A particle in a polyiamond of 42 triangles

·· ·· ▼A ▲B ▼C ▲D ·· ▲E ·· ·· ·· ··
·· ·· ·· ·· ▲F ▼G ▲H ▼I ▲J ·· ▲K ··
·· ▲L ▼M ▲N ▼O ▲P ▼Q ▲R ▼S ▲T ▼U ▲V
▲W ▼X ▲Y ▼Z ▲a ▼b ▲c ▼d ▲e ▼f ▲g ··
·· ·· ▼h ▲i ▼j ▲k ▼l ▲m ▼n ·· ·· ··
·· ·· ·· ·· ·· ▼o ·· ▼p ·· ·· ·· ··

These equilateral triangles of side 1 are joined along their common edges. Bound the lowest eigenvalue λ₁ of the continuum −∇² with hard walls. Is the uncorrected Crouzeix–Raviart level a lower bound?

Bounds are rounded outwards (lower ones down, upper ones up), and the tabulated levels μ are rounded down. Gaps and percentages come from the printed numbers.

The area is 21√3/2, so Faber–Krahn gives λ₁ ≥ 0.9990. Along the three lattice directions, chord lengths ℓ are at most (6, 5, 5) in Q; (6, 5, 4) in P, R, a, b, d and e; (6, 4, 4) in N, O, S, T, Z, c and f. Each chord costs at least π²/ℓ², |∇ψ|² is 2/3 of the three squared derivatives' sum, and no triangle, listed or not, has a smaller Σ1/ℓ² than the first, so λ₁ ≥ (2π²/3)(1/36 + 1/25 + 1/25) ≥ 0.7091.

Crouzeix–Raviart functions are linear on each triangle and match only at edge midpoints. Their lowest level μ obeys μu = 16u − 4s, where s sums u over the other edges of an edge's two triangles. By Collatz–Wielandt, the largest s/u for any positive u on the 50 inner edges bounds μ from below:

edge | u | s | s/u ≤
AB | 1 | 3 | 3.000
BC | 3 | 1 + 7 = 8 | 2.667
CD | 7 | 3 + 23 = 26 | 3.715
DG | 23 | 7 + 31 + 46 = 84 | 3.653
EI | 20 | 45 + 29 = 74 | 3.700
FG | 31 | 23 + 44 + 46 = 113 | 3.646
FO | 44 | 31 + 57 + 75 = 163 | 3.705
GH | 46 | 23 + 31 + 45 + 70 = 169 | 3.674
HI | 45 | 20 + 46 + 70 + 29 = 165 | 3.667
HQ | 70 | 46 + 45 + 86 + 83 = 260 | 3.715
IJ | 29 | 20 + 45 + 40 = 105 | 3.621
JS | 40 | 29 + 69 + 49 = 147 | 3.675
KU | 12 | 31 + 12 = 43 | 3.584
LM | 13 | 14 + 34 = 48 | 3.693
LX | 14 | 13 + 11 + 26 = 50 | 3.572
MN | 34 | 13 + 57 + 56 = 126 | 3.706
NO | 57 | 44 + 34 + 56 + 75 = 209 | 3.667
NZ | 56 | 34 + 57 + 47 + 68 = 206 | 3.679
OP | 75 | 44 + 57 + 86 + 91 = 278 | 3.707
PQ | 86 | 70 + 75 + 91 + 83 = 319 | 3.710
Pb | 91 | 75 + 86 + 85 + 91 = 337 | 3.704
QR | 83 | 70 + 86 + 69 + 83 = 308 | 3.711
RS | 69 | 40 + 83 + 83 + 49 = 255 | 3.696
Rd | 83 | 83 + 69 + 86 + 69 = 307 | 3.699
ST | 49 | 40 + 69 + 31 + 41 = 181 | 3.694
TU | 31 | 12 + 49 + 41 + 12 = 114 | 3.678
Tf | 41 | 49 + 31 + 47 + 24 = 151 | 3.683
UV | 12 | 12 + 31 = 43 | 3.584
WX | 11 | 14 + 26 = 40 | 3.637
XY | 26 | 14 + 11 + 47 + 24 = 96 | 3.693
YZ | 47 | 56 + 26 + 24 + 68 = 174 | 3.703
Yh | 24 | 26 + 47 + 16 = 89 | 3.709
Za | 68 | 56 + 47 + 85 + 64 = 252 | 3.706
ab | 85 | 91 + 68 + 64 + 91 = 314 | 3.695
aj | 64 | 68 + 85 + 35 + 49 = 237 | 3.704
bc | 91 | 91 + 85 + 86 + 76 = 338 | 3.715
cd | 86 | 83 + 91 + 76 + 69 = 319 | 3.710
cl | 76 | 91 + 86 + 55 + 50 = 282 | 3.711
de | 69 | 83 + 86 + 47 + 40 = 256 | 3.711
ef | 47 | 41 + 69 + 40 + 24 = 174 | 3.703
en | 40 | 69 + 47 + 31 = 147 | 3.675
fg | 24 | 41 + 47 = 88 | 3.667
hi | 16 | 24 + 35 = 59 | 3.688
ij | 35 | 64 + 16 + 49 = 129 | 3.686
jk | 49 | 64 + 35 + 55 + 28 = 182 | 3.715
kl | 55 | 76 + 49 + 28 + 50 = 203 | 3.691
ko | 28 | 49 + 55 = 104 | 3.715
lm | 50 | 76 + 55 + 31 + 22 = 184 | 3.680
mn | 31 | 40 + 50 + 22 = 112 | 3.613
mp | 22 | 50 + 31 = 81 | 3.682

So μ ≥ 16 − 4×26/7 = 8/7, from CD, HQ, bc, jk and ko. Liu's bound 1/λ₁ ≤ 1/μ + (0.1893h)² allows for what such functions miss on triangles of side h. With h = 1 it gives λ₁ ≥ 1.097. From above, take a continuous piecewise linear ψ with these values on the lattice with h = 1/2, where dots lie on the wall:

         ·   ·   ·   ·   ·       ·
           ·   0   0   0   ·   ·   ·
             ·   ·   ·   3   ·   2   ·       ·
                   ·   6   8   7   5   ·   ·   ·
         ·   ·   ·   8  13  14  12   7   ·   1   ·
       ·   3   6  11  16  18  17  13   7   3   1   ·
     ·   3   7  12  17  20  20  17  12   6   ·   ·   ·
   ·   1   5  10  15  18  19  18  13   7   2   ·
 ·   ·   ·   5  10  13  15  15  12   7   ·   ·   ·
           ·   4   7   9   9   8   5   ·
             ·   ·   ·   3   ·   3   ·
                       ·   ·   ·   ·
                         ·       ·

With Σψ² = 6686 and Σψψ′ = 18248 over neighbouring pairs, λ₁ ≤ 32(20058 − 18248)/(20058 + 18248) ≤ 1.513. On finer meshes, the same two methods give:

h | edges | μ | lower | upper | gap/upper | time
1/2 | 226 | 1.325 | 1.309 | 1.501 | 13% | 30 ms
1/4 | 956 | 1.3715 | 1.3673 | 1.4364 | 4.8% | 40 ms
1/8 | 3928 | 1.38939 | 1.3883 | 1.4144 | 1.8% | 0.1 s
1/16 | 15920 | 1.3964 | 1.3961 | 1.4064 | 0.73% | 1.5 s (also bounding λ₂ to λ₅)

Given λ₂ ≥ 3.01 from the last mesh, Lehmann–Goerisch with 3945 quartic functions narrows this to 1.401212 ≤ λ₁ ≤ 1.401255.

At h = 1, μ ≈ 1.207. With λ₁ ≈ 1.4012, and from h = 1 to 1/16, μ/λ₁ − 1 is −14%, −5.4%, −2.1%, −0.84% and −0.34%. So μ isn't seen to exceed λ₁ on these meshes, though only Liu's term guarantees a bound. That term accounts for 17% of the slack at h = 1/2 and 5.9% at 1/16.